The Hartree–Fock weight in cis-hex-3-ene-1,5-diyne, from energy moments

cis-Hex-3-ene-1,5-diyne, C₆H₄, has the SMILES C#C/C=C\C#C, whose order numbers its heavy atoms. It is held planar, with these (y, z) in Å and their images under y → −y: C1 (2.23, −1.06), C2 (1.50, −0.10), C3 (0.68, 1.06), H on C1 (2.86, −1.92). The other hydrogens lie on the outer bisectors, with C–H = 1.09 Å. Ĥ is the Coulomb Hamiltonian of 6 π electrons (34 more are frozen) in 6 orbitals: π₁² π₂² π₃² of Hartree–Fock (RHF) in cc-pVDZ, and the 3 virtual π combinations closest to the STO-3G space. Its rounded integrals define a finite-basis problem, not the continuum one. Energies are in mEh, with totals counted from E(RHF) = −229.400 Eh. The Fock levels are π₁ −492 (25% each on C3 and C4), π₂ −419 (26% each on C2 and C5), π₃ −324 (22% each on C3 and C4), π₄ 165 (30% each on C3 and C4), π₅ 375 (25% each on C2 and C5) and π₆ 464 (20% each on C2 and C5). Percentages are uncertified weights of orbitals on atoms and, below, of vectors in excitations i → a of the RHF determinant (only the largest are listed).

ψ is the lowest of 92 ¹A₁ states (in C₂v), with energy E₀. Bound w = |⟨Φ|ψ⟩|², for the RHF determinant Φ, from its Lanczos coefficients a_k (diagonal) and b_k, which encode its energy moments, and a sharp floor under the second level. Bounds are rounded outwards. Widths are taken from the printed bounds; other table entries, intermediate steps and diagnostics use unrounded values.

As exceptions, (V/D)², the share of the variance and the share of the slack come from the printed numbers.

The second ¹A₁ level (40% π₂ → π₄), rounded down, is β = 265. A verified Cholesky factorization of Ĥ − β plus a rank-one term proves that only ψ lies below it (this step needs the whole matrix, and is not timed below). So w is Φ's whole weight below 265. These are the heaviest excitations in ψ, each with the norm V and mean energy D of its part of ĤΦ, and the first-order weight (V/D)² (all uncertified):
excitation | coupling V | energy D | (V/D)² | weight in ψ
π₃² → π₄² | 65 | 546 | 0.014 | 0.019
π₁ π₃ → π₄ π₆ | 92 | 1120 | 0.0067 | 0.014
π₂ π₃ → π₄ π₅ | 78 | 901 | 0.0075 | 0.013
π₁ π₂ → π₅ π₆ | 72 | 1450 | 0.0025 | 0.0054
π₂ π₃ → π₅ π₆ | 73 | 1317 | 0.0031 | 0.0047

Their V² make up 51% of the variance, b₁² = 239.08². With a₁ = 0, Cantelli's inequality gives w ≥ 265²/(265² + 239.08²) ≈ 0.551. Next, a₂ = 843.80, so the Ritz values are 421.9 ∓ √(421.9² + 239.08²) = −63.03 and 906.83. As E₀ is below the first, averaging (Ĥ − 906.83)² in Φ gives w ≤ (239.08² + 906.83²)/969.86² ≈ 0.936 (Gauss). For the other side, the pivots of the Lanczos matrix minus β start from d₁ = −265, with d₂ = 843.80 − 265 + 239.08²/265 = 794.5. Closing the chain with a* = β + b₂²/d₂ = 265 + 360.15²/794.5 = 428.3 makes β an eigenvalue, with the levels −84.6, 265 and 1091.7 (Gauss–Radau) and the lowest eigenvector (1, −0.3539, 0.2485). No spectrum with these moments has less weight below β (Chebyshev–Markov–Stieltjes), so w ≥ 1/(1 + 0.3539² + 0.2485²) ≈ 0.842.

Repeating this for 7 steps (0.2 ms to find a_k and b_k), the lowest levels also enclose E₀ (Lehmann, Ritz). The last column uses the uncertified w = 0.91003:
k | a_k | b_k | d_k | a* | E₀ ≥ | E₀ ≤ | w ≥ | w ≤ | width/(1 − w)
1 | 0 | 239 | −265 | 49 | −215.8 | 0 | 0.551 | 1 | 5.0
2 | 844 | 360 | 795 | 428 | −84.7 | −63.0 | 0.842 | 0.936 | 1.0
3 | 1365 | 565 | 937 | 605 | −73.1 | −69.4 | 0.896 | 0.918 | 0.24
4 | 1496 | 724 | 890 | 854 | −71.52 | −70.64 | 0.9061 | 0.9127 | 0.073
5 | 1748 | 589 | 894 | 653 | −71.14 | −70.96 | 0.9091 | 0.9108 | 0.019
6 | 1464 | 602 | 810 | 712 | −71.062 | −71.027 | 0.90985 | 0.91024 | 0.0043
7 | 1459 | 613 | 747 | 768 | −71.0492 | −71.0414 | 0.910002 | 0.910100 | 0.0011

At k = 3, 64% of the slack is in the lower bound, whose spectrum puts 0.041 at 265. The true second level has 0.0018, and the heaviest excited levels have 0.016 at 483 (56% π₃ → π₅), 0.011 at 729 (21% π₂² → π₄²) and 0.013 at 780 (27% π₂ π₃ → π₄ π₅), uncertified. Lowering β to 97 or −4 would leave w ≥ 0.854 or 0.659. Knowing E₀ = −71.05 would give Eckart's w ≥ 265/336.05 ≈ 0.788, and Gordon's w ≤ 1/(1 + (71.05/239.08)²) ≈ 0.919, and then [0.898, 0.912] at k = 2, [0.9080, 0.9105] at k = 3 and [0.90954, 0.91014] at k = 4.

Varying C3–C4 (moving its two sides rigidly), with new orbitals each time:
C3–C4 | b₁ | a₂ | b₂ | β | w ≥ (Cantelli) | w at k = 2 | w later | heaviest excitation
1.20 Å | 239 | 898 | 351 | 322 | 0.644 | [0.877, 0.942] | [0.9229, 0.9261] at k = 4 | 1.4% π₂ π₃ → π₄ π₅
1.36 Å | 239 | 844 | 360 | 265 | 0.551 | [0.842, 0.936] | [0.9091, 0.9108] at k = 5 | 1.9% π₃² → π₄²
1.50 Å | 239 | 806 | 378 | 223 | 0.464 | [0.800, 0.930] | [0.8902, 0.8933] at k = 5 | 3.2% π₃² → π₄²
1.60 Å | 240 | 783 | 392 | 198 | 0.405 | [0.766, 0.927] | [0.8733, 0.8779] at k = 5 | 4.6% π₃² → π₄²

So w falls at each step from 1.20 Å to 1.60 Å.